Bounds on the magnetization curve of the mixed-spin (1, 1/2) Heisenberg antiferromagnet on a bond-depleted triangular lattice, J = (1, 3/4)

Spins 1 (A sites) and 1/2 (B sites) sit on an infinite triangular lattice with 1/6 of its bonds removed. Its 2D cell has two sites (A, B), and A(1,0) is A shifted by (1,0) cells. Each cell's five bonds form two symmetry classes:
class 1, J₁ = 1: A–A(1,0) (making chains)
class 2, J₂ = 3/4: A–B, A–B(−1,0), A–B(0,−1), A–B(−1,−1) (making a connected net)
H = Σ J Sᵢ·Sⱼ − h Σ Sᶻᵢ counts each bond once, with ħ = 1. Bound the ground-state energy per site e at every h ≥ 0, and the field h* at which all spins become polarized.

Decimal bounds and ranges are rounded outwards (lower ends down, upper ends up), the cone's coefficient of sin²θ up and its highest h down. Gaps and the trial energy's size come from the rounded bounds.

Let c₁, c₂ be the mean of ⟨S·S⟩ over each class, and m that of ⟨Sᶻ⟩, which by site letter is m = (1/2)m(A) + (1/2)m(B). Then e = (1/2)c₁ + (3/2)c₂ − hm. A piece with total spin T has Tᶻ ≤ T, so any rising line under its levels, plotted against T, is an operator inequality in Tᶻ. Averaged over the piece's symmetry copies, it holds for these means in any state. S₁, S₂, … are a piece's spins as listed, and a sum of spins shares its letter with its quantum number.

The bond A–A(1,0) has levels −2, −1, 1 at T = 0, 1, 2, so c₁ ≥ max[−2, 2m(A) − 2, 4m(A) − 3].
The bond B–A has levels −1, 1/2 at T = 1/2, 3/2, so c₂ ≥ max[−1, (3/2)m(A) + (3/2)m(B) − 7/4].
(a) On the triangle {B, A, A(1,0)}, T = S₁+S₂+S₃ gives S₁·S₂ + S₁·S₃ + S₂·S₃ = (1/2)T(T+1) − 19/8. Its lowest level for each T is −2, −1/2, 2 at T = 1/2, 3/2, 5/2, and Tᶻ averages to 2m(A) + m(B). So
  c₁ + 2c₂ ≥ max[−2, 3m(A) + (3/2)m(B) − 11/4, 5m(A) + (5/2)m(B) − 17/4].
(b) On the braced square {A, A(1,0), B, B(0,−1)}, K = S₃+S₄, L = S₂+K and T = S₁+L give S₁·L + 2S₂·K = (1/2)T(T+1) + (1/2)L(L+1) − K(K+1) − 3. Its lowest level for each T is −4, −4, −1, 4 at T = 0, 1, 2, 3, and Tᶻ averages to 2m(A) + 2m(B). So
  c₁ + 6c₂ ≥ max[−4, 6m(A) + 6m(B) − 7, 10m(A) + 10m(B) − 11].
(c) On the bow tie {B, A, A(1,0), A(0,1), A(1,1)}, K = S₂+S₃, L = S₄+S₅, M = K+L and T = S₁+M give 2S₁·M + S₄·S₅ + S₂·S₃ = T(T+1) − M(M+1) + (1/2)L(L+1) + (1/2)K(K+1) − 19/4. Its lowest level for each T is −5, −5, −4, −3, 6 at T = 1/2, 3/2, 5/2, 7/2, 9/2, and Tᶻ averages to 4m(A) + m(B). So
  2c₁ + 8c₂ ≥ max[−5, 4m(A) + m(B) − 13/2, 36m(A) + 9m(B) − 69/2].

Minimizing e under these, with c₁ ≤ 1, c₂ ≤ 1/2, |m(A)| ≤ 1 and |m(B)| ≤ 1/2, gives a broken line:
h | optimal c₁, c₂ | optimal m(A), m(B) | e ≥
0 to 3/2 | −3/2, −1/4 | 0, 1/2 | −9/8 − (1/4)h
3/2 to 15/4 | −5/6, −5/12 | 1/9, 1/2 | −25/24 − (11/36)h
15/4 to 25/4 | −1/4, −1/8 | 1/2, 1/2 | −5/16 − (1/2)h
above 25/4 | 1, 1/2 | 1, 1/2 | 5/4 − (3/4)h
As e is concave in h, and its slope is at least −3/4, only the corners need proof, each by a positive combination of the inequalities:
  h = 0: e = (1/4)(c₁ + 2c₂) + (1/4)(c₁ + 4c₂) ≥ −1/2 − 5/8 = −9/8
  h = 3/2: e = (3/8)(−m(B)) + (1/8)(2c₁ + 4c₂ − 6m(A) − 3m(B)) + (1/4)(c₁ + 4c₂) ≥ −3/16 − 11/16 − 5/8 = −3/2
  h = 15/4: e = (9/16)(−m(B)) + (3/16)(2c₁ + 4c₂ − 6m(A) − 3m(B)) + (1/8)(c₁ + 6c₂ − 6m(A) − 6m(B)) ≥ −9/32 − 33/32 − 7/8 = −35/16
  h = 25/4: e = (15/16)(−m(B)) + (3/16)(2c₁ + 4c₂ − 10m(A) − 5m(B)) + (1/8)(c₁ + 6c₂ − 10m(A) − 10m(B)) ≥ −15/32 − 51/32 − 11/8 = −55/16

Trial states give upper bounds. In the cone state the spins have azimuth 0° at A, 115° at B, advancing by 225° and 0° per cell along the axes, and one polar angle θ. So e ≤ −0.6402 sin²θ + (5/4) cos²θ − (3/4)h cos θ, which is least at cos θ ≈ 0.1984 h, up to 1.
State 1 has all spins up: c₁ = 1, c₂ = 1/2 and m = 3/4, so e ≤ 5/4 − (3/4)h.

The pieces are added one at a time below. Gaps are relative to 0.640, the size of the trial energy at h = 0. The last column is what the inequalities allow once e is at most the trial energy, before that is rounded.
h | e ≥ from bonds | with (a) | with (b) | with (c) | e ≤ | gap | m over its saturated value
0 | −2.500 | −1.500 | −1.250 | −1.125 | −0.640 (cone) | 76% | ≤ 0.56
1 | −2.750 | −1.750 | −1.500 | −1.375 | −0.714 (cone) | 103% | ≤ 0.70
2 | −3.000 | −2.000 | −1.750 | −1.653 | −0.937 (cone) | 112% | ≤ 0.79
3 | −3.250 | −2.250 | −2.000 | −1.959 | −1.309 (cone) | 102% | 0.08 to 0.88
4 | −3.500 | −2.500 | −2.313 | −2.313 | −1.830 (cone) | 75% | 0.23 to 0.96
5 | −3.750 | −2.875 | −2.813 | −2.813 | −2.500 (cone) | 49% | 0.38 to 1.00
6 | −4.000 | −3.375 | −3.313 | −3.313 | −3.250 (state 1) | 9.8% | 0.62 to 1.00

Above h = 25/4 the lower bound equals the polarized state's energy, so h* ≤ 25/4. The cone is lower than that state up to h = 5.040. Small tilts εu, with u = 1, 0 on A, B and reversed with each step along the first axis, do better. As Σ(uᵢ − uⱼ)² is 4 and 4 by class, they change a cell's energy by ε²/2 times hΣSᵢuᵢ² − ΣJSᵢSⱼ(uᵢ − uⱼ)² = h − 11/2, which is negative for h < 11/2. So 5.500 ≤ h* ≤ 6.250.